Ground-state conditions on ⟨XX + YY⟩ for the spin-1/2 XY model in a field on a six-coordinated tetragonal net, J = (0.2, 0.4, 1), h = 1.5

Spins 1/2 with Pauli matrices X, Y, Z sit on an infinite six-coordinated tetragonal net. Its 3D cell has four sites (A1 to A4), and A3(1,1,0) is A3 shifted by (1,1,0) cells. Each cell's twelve bonds form three symmetry classes:
class 1, J₁ = 0.2: A1–A3(1,1,0), A2–A4(1,−1,0) (making dimers)
class 2, J₂ = 0.4: A1–A2, A1–A2(0,0,−1), A1–A4, A1–A4(0,0,−1), A2–A3, A2–A3(0,0,1), A3–A4, A3–A4(0,0,−1) (making one-dimensional strands)
class 3, J₃ = 1: A1–A3(0,1,0), A2–A4(1,0,0) (making dimers)
H = Σ J (XᵢXⱼ + YᵢYⱼ) − h Σ Zᵢ counts each bond once, with h = 1.5. Bound t₁, the mean of ⟨XX + YY⟩ over the class-1 bonds, from both sides, for every periodic state that has the least energy per site, e.

Bounds and ranges are rounded outwards (lower ends down, upper ends up), and a tiny safety margin can shift even round values. Widths and percentages come from the printed numbers.

Let t₁, t₂, t₃ be the means of ⟨XX + YY⟩ over each class and m that of ⟨Z⟩ over the sites. Then e = 0.1 t₁ + 0.8 t₂ + 0.5 t₃ − 1.5 m. Averaged over spin rotations about z, a bond has ⟨XX⟩ = ⟨YY⟩ = t/2. A ground state is stationary, ⟨[H, O]⟩ = 0 for any local O. It is also stable, ⟨P†[H, P]⟩ ≥ 0, as no local operator P can lower its energy (Bratteli–Kishimoto–Robinson). Both conditions are linear in the state, so they survive averaging over symmetries.

Call A1 site 0 and its neighbours A3(1,1,0), A2, A4, A2(0,0,−1), A4(0,0,−1), A3(0,1,0) sites 1 to 6. Then
  [H, X₀]/2i = −1.5 Y₀ − 0.2 Z₀Y₁ − 0.4 Z₀Y₂ − 0.4 Z₀Y₃ − 0.4 Z₀Y₄ − 0.4 Z₀Y₅ − Z₀Y₆
  [H, Y₀]/2i = 1.5 X₀ + 0.2 Z₀X₁ + 0.4 Z₀X₂ + 0.4 Z₀X₃ + 0.4 Z₀X₄ + 0.4 Z₀X₅ + Z₀X₆
For P = aX₀ + ibY₀, stability reads a²(1.5 m − 0.1 t₁ − 0.8 t₂ − 0.5 t₃) + 2ab(−1.5) + b²(1.5 m − 0.1 t₁ − 0.8 t₂ − 0.5 t₃) ≥ 0 for all real a and b. In particular a = ±b gives 3m − 0.2 t₁ − 1.6 t₂ − t₃ − 3 ≥ 0 and 3m − 0.2 t₁ − 1.6 t₂ − t₃ + 3 ≥ 0.

Any state bounds e from above. These repeat a unit along the given cell vectors, perhaps with commuting or disjoint gates on top, so that interval arithmetic can evaluate them on the infinite lattice.
optimized unit | repeated by | e ≤
eight unentangled spins | (1,1,0) (1,−1,0) (0,0,1) | −1.6687
eight spins with 24 commuting gates exp(−iθSᶻSᶻ), one a bond, in local axes | (1,1,0) (1,−1,0) (0,0,1) | −1.7132
one 16-site cluster | (1,1,1) (1,1,−1) (1,−1,1) | −1.7067
one 16-site cluster joined by four 4-site gates | (1,1,1) (1,1,−1) (1,−1,1) | −1.7149

The matrix ⟨P†Q⟩ over any list of operators is positive semidefinite in every state. A ground state averaged over symmetries keeps its energy, so entries can be equated under translations and 8 point operations, and many vanish or coincide by spin symmetries and time reversal. Optimizing over the remaining entries, or moments, is a semidefinite program, whose dual certificate is verified in interval arithmetic. The list is centred on A1, with 1 included, and reach is the sum of an operator's sites' distances from the centre, in bonds. This positivity uses X, Y, Z to reach 2 (90); H's own bond strings to reach 4 (92); other Pauli strings on bonds to reach 1 (42). Stability uses X, Y, Z to reach 1 (21); bond strings to reach 1 (54). The equations come from those short products O of two listed operators whose commutator needs no new moment. Each row minimizes and maximizes t₁, and also e where no trial energy is assumed.
row | constraints | moments | equations | t₁ | width, of the possible 4 | e | seconds for t₁
1 | positivity, and e at most the unentangled state's | 1023 | 0 | −0.973 to 1.053 | 51% | ≥ −1.7986 | 1
2 | positivity, and e at most the best trial state's | 1023 | 0 | −0.776 to 0.961 | 43% | ≥ −1.7986 | 2
3 | positivity and stationarity, with no trial state | 1023 | 6 | −2.000 to 2.000 | 100% | −1.7985 to 1.9266 | 1
4 | row 3, and stability for P on one site | 1023 | 6 | −1.272 to 1.265 | 63% | −1.7985 to −1.4999 | 2
5 | row 3, and stability for sums of one-site operators | 1023 | 6 | −1.145 to 1.063 | 55% | −1.7985 to −1.4999 | 2
6 | row 5, with bond strings in those sums | 1348 | 29 | −1.093 to 0.971 | 52% | −1.7985 to −1.4999 | 4
7 | row 6 without stationarity | 1348 | 0 | −1.095 to 0.973 | 52% | −1.7986 to −1.4999 | 3
8 | row 6, and e at most the best trial state's | 1348 | 29 | −0.773 to 0.947 | 43% | ≥ −1.7985 | 4
9 | row 8 with longer lists | 2181 | 41 | −0.685 to 0.907 | 40% | ≥ −1.7850 | 16

Row 9 takes X, Y, Z to reach 3 (267) for positivity. The trial energy alone (row 2) leaves a window of 1.737, stability and stationarity alone (row 6) leave 2.064, and together (row 8) they leave 1.72. With no wavefunction at all, the conditions prove e ≤ −1.4999, which is weaker than even the unentangled state.

The rows' certificates aren't printed. Row 9 gives the best lower bound on e, and a trial state the best upper one. So −1.7850 ≤ e ≤ −1.7149, which is 0.0462 to 0.1163 below the unentangled state's −1.6687. Diagonalizing 16 sites with periods (1,1,0) (1,−1,0) (0,0,2) gives an uncertified −1.7526.
The result is −0.685 ≤ t₁ ≤ 0.907, from row 9. The unentangled state has 0.609, and the best trial state has 0.632. Row 8 also bounds other symmetry-averaged means:
mean | proved range
t₂ | −0.968 to −0.486
t₃ | −1.307 to −0.447
m | 0.316 to 0.738
XX on A1–A3 (2 steps apart) | 0.092 to 0.600
XX on A1–A2(0,1,0) (2 steps apart) | 0.007 to 0.464
XX on A1–A3(1,0,0) (3 steps apart) | −0.669 to 0.373

At other fields, row 6 needs no trial state to give:
h | t₁ | e | width of e's range, relative to its lower end
0.5 | −1.699 to 1.409 | −1.4663 to −0.5356 | 63%
1 | −1.459 to 1.223 | −1.5897 to −0.9999 | 37%
2 | −0.659 to 0.648 | −2.0868 to −1.9999 | 4.2%
2.5 | −0.001 to 0.001 | −2.5001 to −2.4999 | 0.0080%
3.5 | −0.001 to 0.001 | −3.5001 to −3.4999 | 0.0057%